The monomer–dimer gas on a two-dimensional net with coordination 4 and 6

The infinite net has sites A, B and C in each cell (r₁,r₂). The bonds are A–A(0,1), A–B, A–C(−1,0), B–B(0,1), B–C, B–C(0,−1), B–C(0,1) and their translates, where a bare letter means cell 0. Dimers cover bonds, no two sharing a site, with activity z = 1/2. Bound the pressure p = lim (ln Z)/N per site.

Bounds are rounded outwards (lower ones down, upper ones up). Gaps and percentages come from the printed numbers.

By Heilmann–Lieb the matching polynomial's roots are real, with squares x ≤ 4(6 − 1) = 20. So p is the mean of g(x) = ½ ln(1 + (1/2)x), whose derivatives alternate in sign. By Godsil, ⟨xᵏ⟩ counts closed walks of length 2k on the tree of self-avoiding paths.

From A, the paths of 1, 2, … steps number 4, 14, 56, 204, 682, and the closed walks of 2, 4, … steps 4, 4² + 3×3 + 5 = 30, 4³ + 2×4×14 + 3×3² + 5² + 56 = 284, then 3048 and 35218.
From B, the paths of 1, 2, … steps number 6, 22, 74, 248, 836, and the closed walks of 2, 4, … steps 6, 6² + 4×3 + 2×5 = 58, 6³ + 2×6×22 + 4×3² + 2×5² + 74 = 640, then 7516 and 91526.
From C, the paths of 1, 2, … steps number 4, 18, 64, 214, 720, and the closed walks of 2, 4, … steps 4, 4² + 3 + 3×5 = 34, 4³ + 2×4×18 + 3² + 3×5² + 64 = 356, then 4078 and 49020.
With two rings of 3 bonds per cell, the mean first departs from that on the tree of all non-reversing paths at k = 3: 1292/3 − 6×2/3 = 1280/3.

For k = 0, 1, …, the moments mₖ = ⟨xᵏ⟩ begin 1, 14/3, 122/3, 1280/3, 14642/3, 58588, 2174420/3, 27456100/3. The means of (20 − x)xᵏ begin 46/3, 158/3, 1160/3, 10958/3, 117076/3, 1340860/3.

A Gauss, Radau or Lobatto rule replaces the spectrum by a few weighted nodes with the same moments up to order K, fixing none, one or both ends of x's range as nodes. The others are the roots of a polynomial that is orthogonal under the weight which vanishes at those ends. The rule integrates a Hermite interpolant of g, whose remainder has one sign, so rules with a node at 0 give lower bounds and the others upper bounds.
K = 1: Lobatto gives (23/30) g(0) + (7/30) g(20), so p ≥ 0.279.
   Gauss gives g(14/3), so p ≤ 0.602.
K = 2: Radau gives (85/183) g(0) + (98/183) g(61/7), so p ≥ 0.449.
   Radau gives 0.9256 g(79/23) + (85/1143) g(20) ≈ 0.463 + 0.089, so p ≤ 0.552.
K = 3: Lobatto gives 0.4080 g(0) + 0.5667 g(580/79) + 0.02530 g(20) ≈ 0 + 0.437 + 0.030, so p ≥ 0.467.
   Gauss, from the roots of 85x² − 1066x + 1518, gives 0.6731 g(1.638) + 0.3269 g(10.90) ≈ 0.2014 + 0.3047, so p ≤ 0.507.
K = 4: Radau, from the roots of 253x² − 4069x + 12327, gives 0.2942 g(0) + 0.4792 g(4.049) + 0.2266 g(12.03) ≈ 0 + 0.2652 + 0.2207, so p ≥ 0.485.
   Radau, from the roots of 229x² − 2587x + 3111, gives 0.6243 g(1.368) + 0.3675 g(9.929) + 0.008168 g(20) ≈ 0.163 + 0.328 + 0.010, so p ≤ 0.501.
K = 5: Lobatto, from the roots of 96441x² − 1446682x + 3932599, gives 0.27207 g(0) + 0.46744 g(3.5661) + 0.25803 g(11.435) + 0.0024624 g(20) ≈ 0 + 0.2392 + 0.2457 + 0.0030, so p ≥ 0.4879.
   Gauss, from the roots of 32643x³ − 637304x² + 2998931x − 2005662, gives 0.4824 g(0.7989) + 0.3449 g(6.085) + 0.1727 g(12.64) ≈ 0.0811 + 0.2409 + 0.1719, so p ≤ 0.4939.

Gaps are relative to the last row's midpoint, p ≈ 0.492, and some odd K are skipped.
K | p ≥ | p ≤ | gap/p
6 | 0.4905 | 0.4931 | 0.53%
7 | 0.4909 | 0.4920 | 0.22%
8 | 0.49136 | 0.49181 | 0.091%
10 | 0.491508 | 0.491592 | 0.017%
12 | 0.491534 | 0.491551 | 0.0035%
13 | 0.4915367 | 0.4915440 | 0.0015%
These rules and 13 exact moments took 2 s. The Mayer series begins 7/6 − 61/24 + 80/9 − 7321/192 ≈ −30.62, with growing terms. Over a range of z, K = 8 gives:
z | p ≥ | p ≤
1/8 | 0.202296 | 0.202298
1/4 | 0.326068 | 0.326103
1/2 | 0.49136 | 0.49181
1 | 0.6951 | 0.6982
2 | 0.930 | 0.942
5 | 1.273 | 1.314

The covered share of the sites is ρ = ⟨zx/(1 + zx)⟩. Its derivatives in x alternate too, and the rules without the top node are Padé approximants. These are the first few.
ρ ≤ 14z/(3 + 14z) = 0.7000
ρ ≥ 98z/(21 + 183z) ≥ 0.4355
ρ ≤ (1190z + 4554z²)/(255 + 3198z + 4554z²) ≤ 0.5793
ρ ≥ (3542z + 26100z²)/(759 + 12207z + 36981z²) ≥ 0.5150
ρ ≤ (457002z + 4939810z² + 6016986z³)/(97929 + 1911912z + 8996793z² + 6016986z³) ≤ 0.5464
K = 13 gives 0.536296 ≤ ρ ≤ 0.536369. The Bethe approximation, which ignores rings, gives p ≈ 0.49236, and that lies 0.17% of p above the upper bound.